Sums of squares for a spin-½ chain with XX, X and Z terms

Each site n ∈ ℤ has a spin ½, with Pauli matrices Xₙ, Yₙ, Zₙ, and

H = Σₙ [XₙXₙ₊₁ − Xₙ + Zₙ].

Bound the ground-state energy per site, e, by writing H as a constant plus squares.

Bounds are rounded outwards (lower ones down, upper ones up), but values after ≈ are rounded to the nearest. Gaps come from the printed numbers, unless stated otherwise.

Term by term, e ≥ −3. Anticommuting terms do better: (X₁X₂ + Z₁)² = 2, which leaves −X₁, so e ≥ −√2 − 1 ≥ −2.415.

A square A†A has a nonnegative mean, and a Pauli string's lies in [−1, 1]. Write ≃ for equality once summed over translates.
A = 3 − 7X₁ + 5iY₁ − 5X₂ has A†A = 108 − 42X₁ + 70Z₁ − 30X₂ + 70X₁X₂ ≃ 108 − 72X₁ + 70Z₁ + 70X₁X₂.
The summand of H is then ≃ (1/72) A†A − 3/2 + (1/36) Z₁ + (1/36) X₁X₂, so e ≥ −3/2 − 1/36 − 1/36 = −14/9 ≈ −1.5556.

A better choice:
B = 4 − 5X₁ + 12X₁X₂ − 12iX₁Y₂ − 6X₁Z₂X₃ has B†B = 365 − 40X₁ − 120X₂ + 288Z₂ + 96X₁X₂ + 144X₂X₃ + 60Z₂X₃ − 48X₁Z₂X₃ ≃ 365 − 160X₁ + 288Z₁ + 240X₁X₂ + 60Z₁X₂ − 48X₁Z₂X₃.
C = 9 − 3X₁ − 5X₂ + 12X₁X₂ − 8iY₁X₂ + 3X₁Z₂X₃ has C†C = 332 − 174X₁ + 192Z₁ − 162X₂ + 246X₁X₂ − 48Z₁X₂ − 18Z₂X₃ + 54X₁Z₂X₃ ≃ 332 − 336X₁ + 192Z₁ + 246X₁X₂ − 66Z₁X₂ + 54X₁Z₂X₃.
The summand of H is then ≃ 0.00218 B†B + 0.00194 C†C − 1.43978 + 0.00064 X₁ − 0.00032 Z₁ − 0.00044 X₁X₂ − 0.00276 Z₁X₂ − 0.00012 X₁Z₂X₃, so e ≥ −1.44406, after subtracting the sizes of the leftover strings.

Matrix-product states of bond dimension χ give e ≤ −1.3601 (χ = 2) and −1.3607 (χ = 4 to 32). From its unrounded means, the best has ⟨B†B⟩ = 9.88 and ⟨C†C⟩ = 28.95. With their weights these contribute 0.0215 + 0.0562 = 0.0777 to its excess of about 0.0834 over −1.44406, and the leftover strings the rest. The best product state found has −1.3090, which puts the correlation energy at about 0.0517. Gaps to −1.3607 below are fractions of that.

A semidefinite program finds the best squares built from all strings, of limited length, in a window of sites, with leftover terms of H bounded by their size:

most factors | most sites spanned | window | strings | e ≥ | gap | time
1 | 1 | 4 | 13 | −1.454 | 180% | 0.02 s
1 | 1 | 12 | 37 | −1.436 | 146% | 0.04 s
2 | 2 | 4 | 40 | −1.384 | 45% | 0.04 s
2 | 2 | 10 | 112 | −1.3652 | 8.7% | 0.5 s
2 | 3 | 6 | 100 | −1.3687 | 15% | 0.3 s
3 | 3 | 4 | 112 | −1.384 | 45% | 0.2 s
3 | 3 | 6 | 208 | −1.3687 | 15% | 2 s
2 | 3 | 10 | 184 | −1.3630 | 4.4% | 3 s

So −1.3630 ≤ e ≤ −1.3607. The lower bound comes from the row (2, 3, 10), by a separate certificate that is not printed. The row (2, 2, 10) falls from −1.3652 to −1.3681 when the squares may not use Yₙ anywhere, −1.3680 without Xₙ, −1.3656 without XₙXₙ₊₁, −1.3655 without XₙYₙ₊₁, −1.3655 without YₙXₙ₊₁, −1.3655 without XₙZₙ₊₁ and −1.3654 without Zₙ. Dropping the identity alone widens its unrounded gap by under 2%. Other strings, which it uses no more than these, were not tested.

uncertified mean | best row's optimum | trial state
XₙXₙ₊₁ | −0.418 | −0.396
Xₙ | 0.191 | 0.198
Zₙ | −0.753 | −0.767
ZₙXₙ₊₁ | −0.281 | −0.284
XₙZₙ₊₁Xₙ₊₂ | −0.219 | −0.197